Weighted clusters for the spin-1/2 Heisenberg model on a 1/4-depleted simple cubic lattice, J = (0.5, 0.5, 1, 1)

Spins 1/2 sit on an infinite simple cubic lattice with 1/4 of its sites removed. Its 3D cell has six sites (A1, A2, B1 to B4), and B1(−1,0,0) is B1 shifted by (−1,0,0) cells. Each cell's 13 bonds form four symmetry classes:
class 1, J₁ = 0.5: A1–B1, A1–B1(−1,0,0), A1–B3, A1–B3(−1,0,0), A2–B2, A2–B2(−1,0,0), A2–B4, A2–B4(−1,0,0) (making one-dimensional strands)
class 2, J₂ = 0.5: B1–B4(0,1,0), B2–B3(0,0,1) (making dimers)
class 3, J₃ = 1: B1–B2, B3–B4 (making dimers)
class 4, J₄ = 1: A1–A2 (making dimers)
H = Σ J Sᵢ·Sⱼ counts each bond once, with ħ = 1. Bound the ground-state energy per site, e.

Bounds are rounded outwards (lower ones down, upper ones up). Unless stated otherwise, gaps and percentages come from the printed numbers.

Let c₁, c₂, c₃, c₄ be the means of ⟨S·S⟩ over each class. Then e = (2/3)c₁ + (1/6)c₂ + (1/3)c₃ + (1/6)c₄. Adding angular momenta shows c₂ + c₃ ≥ −1 on a two-arm star (B1, B2, B4(0,1,0)), 2c₁ + c₄ ≥ −5/4 on a three-arm star (A1, A2, B1, B3) and 2c₁ + c₃ ≥ −5/4 on a three-arm star (B1, A1, B2, A1(1,0,0)). Multiplying by 1/6, 1/6 and 1/6 and summing gives e ≥ −0.5834.

Any state bounds e from above. These repeat a unit along the given cell vectors, perhaps with commuting or disjoint gates on top, so that interval arithmetic can evaluate them on the infinite lattice.
optimized unit | repeated by | e ≤
six unentangled spins | (1,0,0) (0,1,0) (0,0,1) | −0.3333
six spins with 13 commuting gates exp(−iθSᶻSᶻ), one a bond, in local axes | (1,0,0) (0,1,0) (0,0,1) | −0.4380
one 12-site cluster | (1,1,0) (1,0,1) (0,1,1) | −0.4403
one 12-site cluster joined by four 3-site gates | (1,1,0) (1,0,1) (0,1,1) | −0.4544

For Anderson's cluster bound, spread one cell's total couplings, 4 for c₁, 1 for c₂, 2 for c₃ and 1 for c₄, over the matching terms in a cluster, to make an operator W. Averaged over its symmetry copies, ⟨W⟩ = 6e in the ground state, so e ≥ λ/6 for its lowest eigenvalue λ. The weights can be tuned, and other terms added with weights that cancel over equivalent places, since neither changes that average. These are six of 47 clusters tried with tuned weights, each the best trade-off of bound and simplicity in its size range, except II, picked as a weaker contrast:
I, a class-1 bond with five of its seven neighbours: A1, B1, A1(1,0,0), B3, A2, B2, B4(0,1,0)
II, a class-3 bond with its six neighbours: B1, B2, B3(0,0,1), B4(0,1,0), A1, A2, A1(1,0,0), A2(1,0,0)
III, B1 with its four neighbours and four further sites: B1, B2, B4(0,1,0), A1, A1(1,0,0), B3, A2, A2(1,0,0), B4
IV, a hexagon with five of its twelve neighbours: A1, A2, B2, A2(1,0,0), A1(1,0,0), B3, B1, B4, B2(0,0,−1), B2(1,0,0), B2(−1,0,0)
V, a hexagon with six of its ten neighbours: A1, B1, B2, A2(1,0,0), B4, B3, A1(1,0,0), A2, B1(−1,0,0), B1(0,−1,0), B2(0,0,−1), B3(−1,0,0)
VI, a hexagon with its ten neighbours: A1, B1, B2, A2(1,0,0), B4, B3, A2, A1(1,0,0), B1(−1,0,0), B2(1,0,0), B3(−1,0,0), B4(1,0,0), B1(0,−1,0), B2(0,0,−1), B3(0,0,1), B4(0,1,0)

The table has certified lower bounds on e, with the number of free weights in brackets. The gap is from a row's best bound to the best trial state's energy, relative to that energy's magnitude, 0.4544.
cluster | sites | bonds by class | equal weights | tuned weights | added pair terms | added four-site terms | gap | seconds
I | 7 | 5+1+1+1 | −0.5628 | −0.5218 (4) | −0.5193 (8) | −0.5193 (31) | 14% | 0.1
II | 8 | 4+2+1+2 | −0.5234 | none free | none free | none free | 15% | <0.1
III | 9 | 8+1+2+2 | −0.5254 | −0.5092 (4) | −0.5077 (10) | −0.5077 (82) | 12% | 0.2
IV | 11 | 10+1+2+2 | −0.5177 | −0.4997 (5) | −0.4947 (12) | −0.4941 (86) | 8.7% | 5
V | 12 | 10+2+2+2 | −0.5104 | −0.4931 (12) | −0.4868 (41) | not run | 7.1% | 2
VI | 16 | 12+4+2+2 | −0.4959 | −0.4883 (2) | −0.4833 (8) | not run | 6.4% | 16
On VI, tuned weights close 18% of the gap from −0.4959 and added pair terms 12%. The 7 sites of I beat the 8 of II by 0.0041.

Number the sites of VI from 1 to 16. Each row's terms share its weight evenly.
for | terms | equal weight | mean in a ground state of that W | tuned weight
c₁ | 1–2, 1–6, 3–4, 4–5 | 4/3 | −0.212 | 1.9
c₁ | 1–9, 1–11, 4–10, 4–12 | 4/3 | −0.365 | 0.8
c₁ | 2–8, 3–7, 5–7, 6–8 | 4/3 | −0.265 | 1.3
c₂ | 2–16, 3–15, 5–13, 6–14 | 1 | −0.276 | 1
c₃ | 2–3, 5–6 | 2 | −0.570 | 2
c₄ | 1–7, 4–8 | 1 | −0.437 | 1
Equal weights let c₁ be −0.365 on 1–9 but −0.212 on the equivalent 1–2. Tuning gives these two terms the weights 0.20 and 0.48, and both means become −0.273 in a mixture of the tuned W's lowest states. For total Sᶻ = 0, 1, 2, 3, 4, W's lowest levels are −2.9299, −2.9151, −2.8830, −2.8285, −2.7452, and no other sector goes below the least of them. With these rounded weights, interval Cholesky factorization proves W ≥ −2.9299, so e ≥ −0.4884. The table's −0.4883 comes from a separate certificate, with the weights tuned to seven decimals.

That optimum still tells apart operators that the lattice makes equivalent. Added terms equalize the sets (a), (b) and (c) in turn, each the best of up to four tried, using four of the six further free weights.
set | added terms | mean just before its turn | weight
(a) | S·S on 2–6, 3–5 | 0.146 | −0.25
(a) | S·S on 9–11, 10–12 | 0.250 | 0.25
(b) | S·S on 1–3, 1–5, 2–4, 4–6 | 0.198 | −0.8
(b) | S·S on 2–7, 3–8, 5–8, 6–7 | 0.210 | 1.19
(b) | S·S on 7–9, 7–11, 8–10, 8–12 | 0.200 | −0.39
(c) | S·S on 1–13, 1–15, 4–14, 4–16 | −0.199 | 0.19
(c) | S·S on 7–14, 7–16, 8–13, 8–15 | −0.244 | −0.19
The six earlier weights are now 1.95, 0.91, 1.14, 1, 2, 1. With this rounding, W ≥ −2.9015, so e ≥ −0.4836, a gain of 0.0048. With unrounded weights, the three steps bring 56%, 30% and 14% of the gain. The table's −0.4833 comes from a separate certificate, with all eight free weights tuned to seven decimals.

The best lower bound is the table's entry for VI with added pair terms, whose certificate isn't printed. So −0.4833 ≤ e ≤ −0.4544, which is 0.1211 to 0.1500 below the unentangled state's −0.3333. Quantum Monte Carlo on 768 sites at temperature 1/40 gives an uncertified −0.4603 ± 0.0001, 80% of the way from the lower bound to the upper.
uncertified mean | optimum of cluster VI | best trial state | difference × coefficient in e
c₁ | −0.2606 | −0.2471 | 0.0090
c₂ | −0.2752 | −0.1988 | 0.0127
c₃ | −0.5489 | −0.5292 | 0.0066
c₄ | −0.4839 | −0.4812 | 0.0005
The last column adds up to 0.0288, which differs from cluster VI's gap of 0.0289 owing to rounding.

Retuning cluster V, without added terms, at other values of J₂ gives these bounds, beside its uncertified means:
J₂ | e ≥ | c₁ | c₂ | c₃ | c₄
−0.1 | −0.4629 | −0.26 | 0.12 | −0.60 | −0.51
0.1 | −0.4634 | −0.26 | −0.15 | −0.60 | −0.51
0.3 | −0.4758 | −0.27 | −0.22 | −0.57 | −0.49
0.7 | −0.5147 | −0.28 | −0.35 | −0.50 | −0.49
0.9 | −0.5401 | −0.28 | −0.41 | −0.46 | −0.49
1.3 | −0.6008 | −0.26 | −0.50 | −0.38 | −0.52
Used as a trial state at another J₂, the original ground state has energy e + ((1/3)c₂)(J₂ − 0.5), which can't be below that row's bound. Since e ≤ −0.4544, J₂ = 1.3 gives c₂ ≥ (−0.6008 + 0.4544)/(4/15) ≥ −0.549 and J₂ = −0.1 gives c₂ ≤ (−0.4629 + 0.4544)/(−0.2) ≤ 0.043.